Weighted clusters for the spin-1/2 XXZ model on an eight-coordinated tetragonal net, J = (1, 0.6), Δ = 1.5

Spins 1/2 sit on an infinite eight-coordinated tetragonal net. Its 3D cell has two sites (A1, A2), and A2(1,−1,−1) is A2 shifted by (1,−1,−1) cells. Each cell's eight bonds form two symmetry classes:
class 1, J₁ = 1: A1–A2, A1–A2(1,−1,−1), A1–A2(1,0,2), A1–A2(0,−1,2) (making separate nets)
class 2, J₂ = 0.6: A1–A1(1,0,0), A1–A1(1,0,−1), A2–A2(0,1,0), A2–A2(0,1,1) (making sheets)
H = Σ J (SˣᵢSˣⱼ + SʸᵢSʸⱼ + Δ SᶻᵢSᶻⱼ) counts each bond once, with Δ = 1.5 and ħ = 1. Bound the ground-state energy per site, e.

Bounds are rounded outwards (lower ones down, upper ones up). Unless stated otherwise, gaps and percentages come from the printed numbers.

Let t₁, t₂ be the means of ⟨SˣSˣ + SʸSʸ⟩ over each class and z₁, z₂ those of ⟨SᶻSᶻ⟩ over each class. Then e = 2t₁ + 1.2 t₂ + 3z₁ + 1.8 z₂. One bond splits by its total Sᶻ, with levels −0.875, 0.125, 0.375 in class 1; −0.525, 0.075, 0.225 in class 2. Term by term, e ≥ −2 × 0.875 − 2 × 0.525 = −2.8000.

Any state bounds e from above. These repeat a unit along the given cell vectors, perhaps with commuting or disjoint gates on top, so that interval arithmetic can evaluate them on the infinite lattice.
optimized unit | repeated by | e ≤
ten unentangled spins | (1,1,0) (1,0,−3) (1,−1,−1) | −1.02 + 10⁻⁶
ten spins with 40 commuting gates exp(−iθSᶻSᶻ), one a bond, in local axes | (1,1,0) (1,0,−3) (1,−1,−1) | −1.1134
one 16-site and one 4-site cluster | (1,0,2) (1,0,−3) (0,2,1) | −1.0542
one 16-site and one 4-site cluster joined by five 4-site gates | (1,0,2) (1,0,−3) (0,2,1) | −1.0834

For Anderson's cluster bound, spread one cell's total couplings, 4 for t₁, 2.4 for t₂, 6 for z₁ and 3.6 for z₂, over the matching terms in a cluster, to make an operator W. Averaged over its symmetry copies, ⟨W⟩ = 2e in the ground state, so e ≥ λ/2 for its lowest eigenvalue λ. The weights can be tuned, and other terms added with weights that cancel over equivalent places, since neither changes that average. These are six of 50 clusters tried with tuned weights, each the best trade-off of bound and simplicity in its size range, except V, picked as a weaker contrast:
I, a square with two of its 24 neighbours: A1, A2, A2(0,−1,0), A1(−1,0,1), A1(0,0,−2), A2(0,−1,2)
II, A1 with seven of its eight neighbours: A1, A1(−1,0,1), A1(1,0,−1), A1(−1,0,0), A1(1,0,0), A2, A2(1,−1,−1), A2(0,−1,2)
III, A1 with its eight neighbours: A1, A1(1,0,0), A1(−1,0,0), A1(1,0,−1), A1(−1,0,1), A2, A2(1,−1,−1), A2(1,0,2), A2(0,−1,2)
IV, A1 with its eight neighbours and two further sites: A1, A1(1,0,0), A1(−1,0,0), A1(1,0,−1), A1(−1,0,1), A1(0,0,1), A1(0,0,−1), A2, A2(1,−1,−1), A2(1,0,2), A2(0,−1,2)
V, a class-2 square with eight of its 24 neighbours: A1, A1(1,0,0), A1(0,0,1), A1(−1,0,1), A2(1,0,0), A2(0,−1,0), A2(0,0,3), A2(1,−1,2), A2, A2(1,−1,−1), A2(1,0,3), A2(0,−1,3)
VI, A1 with its eight neighbours and four further sites: A1, A1(−1,0,1), A1(1,0,−1), A1(−1,0,0), A1(1,0,0), A2, A2(1,−1,−1), A2(0,−1,2), A2(1,0,2), A1(0,0,−1), A1(0,0,1), A2(0,−1,0), A2(1,0,0)

The table has certified lower bounds on e, with the number of free weights in brackets. The gap is from a row's best bound to the best trial state's energy, relative to that energy's magnitude, 1.1134.
cluster | sites | bonds by class | equal weights | tuned weights | added pair terms | added four-site terms | gap | seconds
I | 6 | 4+2 | −1.5831 | −1.5796 (2) | −1.5564 (4) | −1.5560 (6) | 40% | 0.1
II | 8 | 3+4 | −1.3970 | −1.3970 (10) | −1.3970 (32) | not run | 25% | <0.1
III | 9 | 4+4 | −1.3535 | none free | none free | none free | 22% | 0.1
IV | 11 | 4+8 | −1.4463 | −1.3509 (2) | −1.3224 (4) | not run | 19% | 0.5
V | 12 | 8+8 | −1.5337 | −1.4408 (4) | −1.4291 (8) | not run | 28% | 0.9
VI | 13 | 6+10 | −1.5261 | −1.3414 (12) | −1.1944 (46) | not run | 7.3% | 7
On VI, tuned weights close 45% of the gap from −1.5261 and added pair terms 36%. The 11 sites of IV beat the 12 of V by 0.1067.

Number the sites of VI from 1 to 13. Each row's terms share its weight evenly.
for | terms | equal weight | mean in a ground state of that W | tuned weight
t₁ | 1–6, 1–7 | 4/3 | −0.136 | 1.71
t₁ | 1–8, 1–9 | 4/3 | −0.141 | 2.05
t₁ | 2–12, 5–13 | 4/3 | −0.384 | 0.24
t₂ | 1–2, 1–5 | 0.48 | −0.041 | 0.92
t₂ | 1–3, 1–4 | 0.48 | −0.045 | 1.07
t₂ | 2–11, 5–11 | 0.48 | −0.111 | 0.21
t₂ | 3–10, 4–10 | 0.48 | −0.257 | 0.01
t₂ | 6–12, 7–13 | 0.48 | −0.102 | 0.19
z₁ | 1–6, 1–7 | 2 | −0.209 | 3.51
z₁ | 1–8, 1–9 | 2 | −0.215 | 1.47
z₁ | 2–12, 5–13 | 2 | −0.236 | 1.02
z₂ | 1–2, 1–5 | 0.72 | −0.126 | 4.15
z₂ | 1–3, 1–4 | 0.72 | −0.174 | 0.47
z₂ | 2–11, 5–11 | 0.72 | −0.151 | 0.01
z₂ | 3–10, 4–10 | 0.72 | −0.210 | 0
z₂ | 6–12, 7–13 | 0.72 | −0.151 | −1.03
Equal weights let t₁ be −0.384 on 2–12 but −0.136 on the equivalent 1–6. Tuning gives these two terms the weights 0.12 and 0.86, and both means become −0.107 in a mixture of the tuned W's lowest states. For total Sᶻ = 1/2, 3/2, 5/2, 7/2, 9/2, W's lowest levels are −2.6174, −2.6827, −2.6831, −2.6826, −2.6732, and no other sector goes below the least of them. With these rounded weights, interval Cholesky factorization proves W ≥ −2.6831, so e ≥ −1.3416. The table's −1.3414 comes from a separate certificate, with the weights tuned to seven decimals.

That optimum still tells apart operators that the lattice makes equivalent. Added terms equalize the sets (a), (b) and (c) in turn, each the best of up to four tried, using seven of the 34 further free weights.
set | added terms | mean just before its turn | weight
(a) | Sᶻ₃Sᶻ₁₃, Sᶻ₄Sᶻ₁₂ | −0.217 | −0.534
(a) | Sᶻ₆Sᶻ₁₀, Sᶻ₇Sᶻ₁₀ | −0.212 | 0.235
(a) | Sᶻ₈Sᶻ₁₁, Sᶻ₉Sᶻ₁₁ | −0.214 | −0.207
(a) | Sᶻ₁₀Sᶻ₁₂, Sᶻ₁₀Sᶻ₁₃ | 0.192 | 0.506
(b) | Sᶻ₁Sᶻ₁₂, Sᶻ₁Sᶻ₁₃ | 0.104 | −1.668
(b) | Sᶻ₂Sᶻ₈, Sᶻ₅Sᶻ₉ | 0.147 | 0.593
(b) | Sᶻ₃Sᶻ₇, Sᶻ₄Sᶻ₆ | 0.147 | 1.075
(c) | SˣSˣ + SʸSʸ on 1–10 | 0.035 | −0.186
(c) | SˣSˣ + SʸSʸ on 1–11 | 0.046 | −0.064
(c) | SˣSˣ + SʸSʸ on 2–4, 3–5 | 0.099 | 0.25
The 16 earlier weights are now 1.858, 2.11, 0.032, 1.162, 1.105, −0.02, −0.04, 0.193, 3.457, 2.508, 0.035, 1.217, 2.333, 0.237, 0.265, −0.452. With this rounding, W ≥ −2.4271, so e ≥ −1.2136, a gain of 0.128. With unrounded weights, the three steps bring 81%, 16% and 3% of the gain. The table's −1.1944 comes from a separate certificate, with all 46 free weights tuned to seven decimals.

The best lower bound is the table's entry for VI with added pair terms, whose certificate isn't printed. So −1.1944 ≤ e ≤ −1.1134, which is 0.0934 to 0.1744 below the unentangled state's −1.02.
uncertified mean | optimum of cluster VI | best trial state | difference × coefficient in e
t₁ | −0.1404 | −0.0708 | 0.1392
t₂ | −0.0847 | −0.0279 | 0.0682
z₁ | −0.1923 | −0.2289 | −0.1098
z₂ | −0.1305 | −0.1398 | −0.0167
The last column adds up to 0.0809, which differs from cluster VI's gap of 0.0810 owing to rounding.

Retuning cluster IV, without added terms, at other values of Δ gives these bounds, beside its uncertified means:
Δ | e ≥ | t₁ | t₂ | z₁ | z₂
0 | −0.8951 | −0.29 | −0.26 | −0.04 | −0.02
0.5 | −0.9520 | −0.29 | −0.26 | −0.05 | −0.02
1 | −1.0140 | −0.23 | −0.18 | −0.11 | −0.09
2 | −1.7162 | −0.09 | −0.04 | −0.23 | −0.23
2.5 | −2.0942 | −0.07 | −0.04 | −0.24 | −0.24
3.5 | −2.8681 | −0.05 | −0.03 | −0.24 | −0.24
Used as a trial state at another Δ, the original ground state has energy e + (2z₁ + 1.2 z₂)(Δ − 1.5), which can't be below that row's bound. Since e ≤ −1.1134, Δ = 1 gives 2z₁ + 1.2 z₂ ≤ (−1.0140 + 1.1134)/(−0.5) ≤ −0.198.